Casimir bounds for spins 5/2 on a gyroelongated hexagonal bipyramid

All 14 sites have spin s = 5/2. H = Σ J Sᵢ·Sⱼ over 36 bonds:
J = 1 on the path 1–2–…–12, 1–6, 1–7, 1–8, 1–13, 2–8, 2–9, 2–13, 3–9, 3–10, 3–13, 4–10, 4–11, 4–13, 5–11, 5–12, 5–13, 6–12, 6–13, 7–12, 7–14, 8–14, 9–14, 10–14, 11–14, 12–14
Bound E₀, the lowest of its 7.8×10¹⁰ energies, by splitting H into solvable pieces.

Bounds are rounded outwards (lower ones down, upper ones up). Gaps, the slack and its shares come from the printed numbers.

If H is a sum of pieces, E₀ is at least the sum of their lowest eigenvalues. S(A) sums the spins on the sites A, so S(A)² = Σ s(s+1) + 2Σ Sᵢ·Sⱼ. Two such spins of sizes a and b, coupled to c (written a ⊗ b → c), have S(A)·S(B) = [c(c+1) − a(a+1) − b(b+1)]/2. Images are under the 24 symmetries generated by (1 2)(3 6)(4 5)(7 9)(10 12), (1 6 5 4 3 2)(7 12 11 10 9 8) and (1 7 6 12 5 11 4 10 3 9 2 8)(13 14).

Minimizing each bond, E₀ ≥ −36×(5/2)×(5/2 + 1) = −315. That would need S₁₃·S(1…6) = −6×8.75 = −52.5, below its minimum −40.

A star is a site with some of its neighbours. A linear program shares the couplings among stars:
  0.5 S₁₃·S(1…6) ≥ −0.5×(5/2)×(15 + 1) = −20; likewise S₁₄·S(7…12)
  0.5 S₁·S(2,6,7,8,13) ≥ −0.5×(5/2)×(25/2 + 1) = −16.875 [12 images]
Pairs in several pieces get their full J: 2×0.5 = 1 on 1–2, 1–7, 1–13 (and pairs equivalent by symmetry). So E₀ ≥ −2×20 − 12×16.875 = −242.5. No weights do better: ⟨Sᵢ·Sⱼ⟩ = −6.25 on 1–2; −175/24 on 1–7; −20/3 on 1–13 (and images) obeys all such inequalities at this energy. But it makes S(1,2,8)² = 26.25 + 2×(−6.25 − 2×175/24) = −185/12, below its minimum 0.75.

Adding triangles:
  0.25 S(1,2,8)² ≥ 0.25×(1/2)×(3/2) = 0.1875 [12 images]
  0.25 S(1,2,13)² ≥ 0.25×(1/2)×(3/2) = 0.1875 [12 images]
Pairs in several pieces get their full J: 2×0.5 = 1 on 1–2, 1–7, 1–13 (and pairs equivalent by symmetry). Subtract the squares' s(s+1) terms, 18×8.75 = 157.5. So E₀ ≥ 12×0.1875 + 12×0.1875 − 157.5 = −153. Bicliques such as S(1,2)·S(8,13) gain nothing.

S(A)², S(B)² and S(A)·S(B) commute, so mixed pieces are solvable too, bonded or not:
  0.58 S₁₃·S(1…6) + 0.098 S(1…6)² is least at 5/2 ⊗ 7 → 9/2: 0.58×(−20) + 0.098×56 = −6.112 [2 images]
  0.264 S₁·S(2,6,7,8,13) + 0.052 S(2,6,7,8,13)² is least at 5/2 ⊗ 11/2 → 3: 0.264×(−16.25) + 0.052×35.75 = −2.431 [12 images]
  −0.08 S(1,2,8)·S(3,4,10) + 0.036 S(1,2,8)² + 0.036 S(3,4,10)² is least at 1/2 ⊗ 1/2 → 1: −0.08×0.25 + 0.036×0.75 + 0.036×0.75 = 0.034 [12 images]
  −0.036 S(1,2,11)·S(3,4,7) + 0.017 S(1,2,11)² + 0.017 S(3,4,7)² is least at 1/2 ⊗ 1/2 → 1: −0.036×0.25 + 0.017×0.75 + 0.017×0.75 = 0.0165 [12 images]
  −0.026 S₁₃·S(1,7,8,9,10) + 0.006 S(1,7,8,9,10)² is least at 5/2 ⊗ 9/2 → 7: −0.026×11.25 + 0.006×24.75 = −0.144 [24 images]
  0.004 S₁·S₂ ≥ −0.004×(5/2)×(5/2 + 1) = −0.035 [12 images]
  −0.012 S₁·S₄ ≥ −0.012×(5/2)×(5/2) = −0.075; likewise S₂·S₅, S₃·S₆, S₇·S₁₀, S₈·S₁₁ and S₉·S₁₂
Pairs in several pieces get their full J: 2×0.264 + 0.196 + 0.104 + 2×0.072 + 2×0.034 + 6×0.012 + 0.004 − 0.036 − 0.08 = 1 on 1–2; 0.196 + 0.104 + 4×0.012 − 3×0.036 − 3×0.08 = 0 on 1–3; 0.196 + 4×0.012 − 0.012 − 2×0.036 − 2×0.08 = 0 on 1–4; 2×0.264 + 2×0.104 + 4×0.072 + 4×0.012 − 2×0.036 = 1 on 1–7; 2×0.104 + 2×0.012 − 2×0.036 − 2×0.08 = 0 on 1–9; 4×0.034 + 2×0.012 − 2×0.08 = 0 on 1–10; 0.58 + 0.264 + 2×0.104 − 2×0.026 = 1 on 1–13; 2×0.104 − 8×0.026 = 0 on 1–14 (and pairs equivalent by symmetry). Subtract the squares' s(s+1) terms, 8.832×8.75 = 77.28. So E₀ ≥ −2×6.112 − 12×2.431 + 12×0.034 + 12×0.0165 − 24×0.144 − 12×0.035 − 6×0.075 − 77.28 = −122.396.

Any state's mean energy bounds E₀ from above. A collinear state with 2, 4, 6, 7, 9, 11 down frustrates 1–8, 1–13, 2–9, 3–10, 3–13, 4–11, 5–12, 5–13, 6–7, 8–14, 10–14, 12–14 and gives −24×6.25 + 12×6.25 = −75. In a coupled state Sᵢ acts as gᵢS(A) (projection theorem), with g = 1 at first. Joining A to B adds the energy K times the product S(A)·S(B), where K = Σ J gᵢgⱼ over the bonds between them:
  Align S(1,3,5) to 15/2: g = 1/3.
  Align S(2,4,6) to 15/2: g = 1/3.
  Align S(7,9,11) to 15/2: g = 1/3.
  Align S(8,10,12) to 15/2: g = 1/3.
  S(7,9,11) with S(8,10,12), 15/2 ⊗ 15/2 → 7: product (56 − 63.75 − 63.75)/2 = −35.75, K = 6×1×(1/3)×(1/3) = 2/3, energy −143/6; g scales by 1/2 and 1/2.
  S(7…12) with S₁₄, 7 ⊗ 5/2 → 9/2: product (24.75 − 56 − 8.75)/2 = −20, K = 6×1×(1/6) = 1, energy −20; g scales by (56 − 20)/24.75 = 16/11 and −5/11.
  S(1,3,5) with S(2,4,6), 15/2 ⊗ 15/2 → 7: product (56 − 63.75 − 63.75)/2 = −35.75, K = 6×1×(1/3)×(1/3) = 2/3, energy −143/6; g scales by 1/2 and 1/2.
  S(1…6) with S₁₃, 7 ⊗ 5/2 → 9/2: product (24.75 − 56 − 8.75)/2 = −20, K = 6×1×(1/6) = 1, energy −20; g scales by (56 − 20)/24.75 = 16/11 and −5/11.
  S(1…6,13) with S(7…12,14), 9/2 ⊗ 9/2 → 0: product (0 − 24.75 − 24.75)/2 = −24.75, K = 12×1×(8/33)×(8/33) = 256/363, energy −192/11.
So E₀ ≤ −2×143/6 − 2×20 − 192/11 = −3469/33, with S = 0.

method | certified E₀ | relative gap to −108.89
36 bonds | ≥ −315.00 | 189%
+ 426 stars | ≥ −242.50 | 123%
+ 24 triangles | ≥ −153.00 | 41%
+ 36 bicliques | ≥ −153.00 | 41%
80 pieces as above | ≥ −122.40 | 12%
best mixed pieces found on pairs, ≤ 6 connected sites, stars or bicliques (0.2 s) | ≥ −121.85 | 12%
SDP, ⟨O†O⟩ ≥ 0 for O linear in the spins (9 moments, <0.1 s) | ≥ −131.26 | 21%
SDP, O quadratic (231 moments, 0.4 s) | ≥ −113.81 | 4.5%
collinear | ≤ −75.00 | 31%
coupled | ≤ −105.12 | 3.5%
matrix-product state (80 multiplets kept, S = 0, 8 s) | ≤ −108.89 | 0

Uncertified ⟨Sᵢ·Sⱼ⟩, averaged over images, in the matrix-product state (coupled state in brackets): −3.80 (−3.97) on 1–2, −2.02 (−1.45) on 1–7, −3.25 (−3.33) on 1–13. The last split's slack, −108.89 + 122.396 = 13.506, divides among its pieces by how far their means in that state (from unrounded correlations) exceed their minima:
piece | mean | minimum | share with images
−0.08 S(1,2,8)·S(3,4,10) + 0.036 S(1,2,8)² + 0.036 S(3,4,10)² | 0.364 | 0.034 | 29%
−0.036 S(1,2,11)·S(3,4,7) + 0.017 S(1,2,11)² + 0.017 S(3,4,7)² | 0.29 | 0.0165 | 24%
0.264 S₁·S(2,6,7,8,13) + 0.052 S(2,6,7,8,13)² | −2.197 | −2.431 | 21%
−0.026 S₁₃·S(1,7,8,9,10) + 0.006 S(1,7,8,9,10)² | −0.057 | −0.144 | 15%
−0.012 S₁·S₄ | 0.03 | −0.075 | 5%
0.58 S₁₃·S(1…6) + 0.098 S(1…6)² | −5.86 | −6.112 | 4%
0.004 S₁·S₂ | −0.015 | −0.035 | 2%